Stability against breakup of α p̄ p̄ μ⁻

Four point charges move in continuous three-dimensional space, with H = Σ pᵢ²/2mᵢ + Σᵢ<ⱼ qᵢqⱼ/rᵢⱼ and ħ = 1. Particles 1 to 4 are α, p̄, p̄, μ⁻, with charges +2, −1, −1, −1 and masses 35.28, 8.88, 8.88, 1 in muon masses, so that energies are in muonic hartree. Only Coulomb forces act, and nothing decays. E is the bottom of the spectrum, at zero total momentum, with identical particles symmetric in space. Labels such as 12 name groups of particles. Is there a bound state, and by how much?

All bounds are rounded outwards (lower ones down, upper ones up). Percentages come from the printed numbers and, except the first trial function's, are rounded down.

By the HVZ theorem the continuum starts at the lowest breakup into two fragments. A trial energy proves binding only against lower bounds on those. A fragment with no attraction counts as 0, and a pair with attraction −g/r and ν = 1/mᵢ + 1/mⱼ has −g²/(2ν). Triples are bounded below by a verified local energy (Barta) or by their pairs. Upper bounds come from Gaussians or from their own breakups. Rounded outwards:
12 (α p̄), 13: g = 2, ν = 1/35.28 + 1/8.88, energy [−14.18870, −14.18869]
14 (α μ⁻): g = 2, ν = 1/35.28 + 1, energy [−1.94488, −1.94487]
123 (α p̄ p̄): [−20.54304, −20.50401], at least 44% below its pair 12
124 (α p̄ μ⁻), 134: [−14.71280, −14.68604], at least 3.5% below its pair 12

The breakups, up to symmetry, are:
fragments | their charges | energy
123 + 4 | 0, −1 | [−20.54304, −20.50401]
124 + 3 | 0, −1 | [−14.71280, −14.68604]
12 + 34 | +1, −2 | [−14.18870, −14.18869]
14 + 23 | +1, −2 | [−1.94488, −1.94487]
234 + 1 | −3, +2 | 0
The lowest is 123 + 4.

A first trial function is exp(−Σ aᵢⱼrᵢⱼ²), with a₁₂ = a₁₃ = 39, a₁₄ = 0.0072 and the rest zero. Its kinetic energy is (3/2)Σaν ≈ (3/2)(2 × 39 × 0.1410 + 0.0072 × 1.028) ≈ 16.51. Each ⟨1/r⟩ is √(8/(πΩ)), where Ω is the pair's resistance in a network of conductances aᵢⱼ: Ω₁₂ = Ω₁₃ = 0.02564, Ω₁₄ = 138.9, Ω₂₃ = 0.05128, Ω₂₄ = Ω₃₄ = 138.9. The potential energy is −4 × 9.966 − 2 × 0.1354 + 7.047 + 2 × 0.1354 ≈ −32.82. The total, about −16.31, is 21% short of −20.54304.

Sums of such Gaussians, symmetrized and with every aᵢⱼ locally optimized as a random search adds terms, under a growing cap on their widths, give in ball arithmetic the upper bounds U. Margins are relative, and rounded down.
Gaussians | U | margin below −20.54304 | below −20.50401 (no proof) | seconds
1 | −18.124 | −11.8% | −11.7% | 0.2
3 | −20.217 | −1.59% | −1.40% | 0.6
8 | −20.469 | −0.361% | −0.171% | 1.7
20 | −20.50044 | −0.208% | −0.0175% | 3.6
60 | −20.50126 | −0.204% | −0.0135% | 7.3
200 | −20.50376 | −0.192% | −0.00122% | 24

The best U stays 2.5×10⁻⁴ above the fragments' upper bound, with ⟨r₂₄⟩ = 66 in the last trial state. So no binding is found, though these bounds don't exclude it. A separate splitting of H into triples gives E ≥ −20.753, so the binding energy is at most 0.249.